Matching powers in a factorization for a well with exponential walls

(a) A particle on the line has H = −d²/dx² + V with V = (1/4)e^(−4x) − (5/2)e^(−2x) − e^(−x) + 2e^x + (5/4)e^(2x) (ħ²/2m = 1). E₀ is its lowest energy. Choose the factorization so as to cancel as much of V as possible. Does it give E₀ exactly?
(b) As in (a), with V = (1/4)e^(−4x) − (5/2)e^(−2x) − e^(−x) + 2e^x + 2e^(2x).

Bounds are rounded outwards (lower ones down, upper ones up). Gaps and percentages come from the rounded numbers as printed.

(a) Put y = e^(−x) > 0, so that y′ = −y and V = y⁴/4 − 5y²/2 − y + 2/y + 5/(4y²).

For real W(x), integrating ‖ψ′ + Wψ‖² by parts gives H = A†A + U, with A = d/dx + W and U = V + W′ − W². As A†A ≥ 0, E₀ ≥ inf U, and a number lies under U if the difference can be written with no negative term. Take W = ay² + by + k + s/y, and cancel the coefficients in U of
  y⁴: 1/4 − a² = 0, take a = −1/2
  y³: −2ab = b = 0, so b = 0
  y²: −2ak − b² − 2a − 5/2 = k − 3/2 = 0, so k = 3/2
  y: −2as − 2bk − b − 1 = s − 1 = 0, so s = 1

With W = −y²/2 + 3/2 + 1/y,
  W′ = y² + 1/y and W² = y⁴/4 − 3y²/2 − y + 9/4 + 3/y + 1/y²
  U = 1/(4y²) − 9/4
  y²(U + 9/4) = 1/4 ≥ 0
so E₀ ≥ −9/4 = −2.25, though not with equality, as U isn't constant.

It pays to cancel less. For W = −y²/2 + 3/2 + 31/(30y),
  W′ = y² + 31/(30y) and W² = y⁴/4 − 3y²/2 − 31y/30 + 9/4 + 31/(10y) + 961/(900y²)
  U = y/30 − 9/4 − 1/(15y) + 41/(225y²)
  y²(U + 87/40) = y³/30 − 3y²/40 − y/15 + 41/225 = (y − 2)²(y/30 + 17/420) + (1/56)(y − 16/15)² ≥ 0
so E₀ ≥ −87/40 = −2.175.

Upper bound. The mean energy of any trial state is at least E₀. Take ψ = φ = y^(19/4) e^(−5y/2), so that ψ′/φ = 5y/2 − 19/4. Averaging over the normalized φ², ⟨yⁿ⁺¹⟩/⟨yⁿ⟩ = (2n + 19)/10, so ⟨1/y²⟩ = 20/51, ⟨1/y⟩ = 10/17, ⟨y⟩ = 19/10, ⟨y²⟩ = 399/100 and ⟨y⁴⟩ = 9177/400. Then
  kinetic = ⟨25y²/4 − 95y/4 + 361/16⟩ = 399/16 − 361/8 + 361/16 = 19/8
  potential = ⟨y⁴/4 − 5y²/2 − y + 2/y + 5/(4y²)⟩ = 9177/1600 − 399/40 − 19/10 + 20/17 + 25/51 = −21469/4800
and E₀ ≤ 19/8 − 21469/4800 = −10069/4800 < −2.097.

So −2.175 ≤ E₀ ≤ −2.097, a gap of 1.5% of the zero-point energy (5.30). Numerically (uncertified) E₀ ≈ −2.1540. On the same scale the lower bounds −2.250 and −2.175 miss it by 1.8% and 0.40%, and the upper by 1.1%.

(b) Put y = e^(−x) > 0, so that y′ = −y and V = y⁴/4 − 5y²/2 − y + 2/y + 2/y².

Take W = ay² + by + k + s/y, and cancel the coefficients in U of
  y⁴: 1/4 − a² = 0, take a = −1/2
  y³: −2ab = b = 0, so b = 0
  y²: −2ak − b² − 2a − 5/2 = k − 3/2 = 0, so k = 3/2
  y: −2as − 2bk − b − 1 = s − 1 = 0, so s = 1

With W = −y²/2 + 3/2 + 1/y,
  W′ = y² + 1/y and W² = y⁴/4 − 3y²/2 − y + 9/4 + 3/y + 1/y²
  U = 1/y² − 9/4
  y²(U + 9/4) = 1 ≥ 0
so E₀ ≥ −9/4 = −2.25, though not with equality, as U isn't constant.

Upper bound. Take ψ = φ = y⁵ e^(−5y/2), so that ψ′/φ = 5y/2 − 5. Averaging over the normalized φ², ⟨yⁿ⁺¹⟩/⟨yⁿ⟩ = (n + 10)/5, so ⟨1/y²⟩ = 25/72, ⟨1/y⟩ = 5/9, ⟨y⟩ = 2, ⟨y²⟩ = 22/5 and ⟨y⁴⟩ = 3432/125. Then
  kinetic = ⟨25y²/4 − 25y + 25⟩ = 55/2 − 50 + 25 = 5/2
  potential = ⟨y⁴/4 − 5y²/2 − y + 2/y + 2/y²⟩ = 858/125 − 11 − 2 + 10/9 + 25/36 = −19487/4500
and E₀ ≤ 5/2 − 19487/4500 = −8237/4500 < −1.83.

A more flexible state does better. Take ψ = (1 − y/6)φ with φ = y^(9/2) e^(−2y), so that ψ′/φ = −y²/3 + 35y/12 − 9/2. Averaging over the normalized φ², ⟨yⁿ⁺¹⟩/⟨yⁿ⟩ = (n + 9)/4, so ⟨1/y²⟩ = 2/7, ⟨1/y⟩ = 1/2, ⟨y⟩ = 9/4, ⟨y²⟩ = 45/8, ⟨y³⟩ = 495/32, ⟨y⁴⟩ = 1485/32, ⟨y⁵⟩ = 19305/128 and ⟨y⁶⟩ = 135135/256. Then
  norm = ⟨y²/36 − y/3 + 1⟩ = 5/32 − 3/4 + 1 = 13/32
  kinetic = ⟨y⁴/9 − 35y³/18 + 1657y²/144 − 105y/4 + 81/4⟩ = 165/32 − 1925/64 + 8285/128 − 945/16 + 81/4 = 127/128
  potential = ⟨y⁶/144 − y⁵/12 + 13y⁴/72 + 29y³/36 − 13y²/6 − 17y/18 − 11/18 + 4/(3y) + 2/y²⟩ = 15015/4096 − 6435/512 + 2145/256 + 1595/128 − 195/16 − 17/8 − 11/18 + 2/3 + 4/7 = −451135/258048
and E₀ ≤ (127/128 − 451135/258048)/(13/32) < −1.86.

So −2.25 ≤ E₀ ≤ −1.86, a gap of 7.2% of the zero-point energy (5.45). Numerically (uncertified) E₀ ≈ −1.877. On the same scale the lower bound misses it by 6.8%, and the upper bounds −1.83 and −1.86 by 0.86% and 0.31%.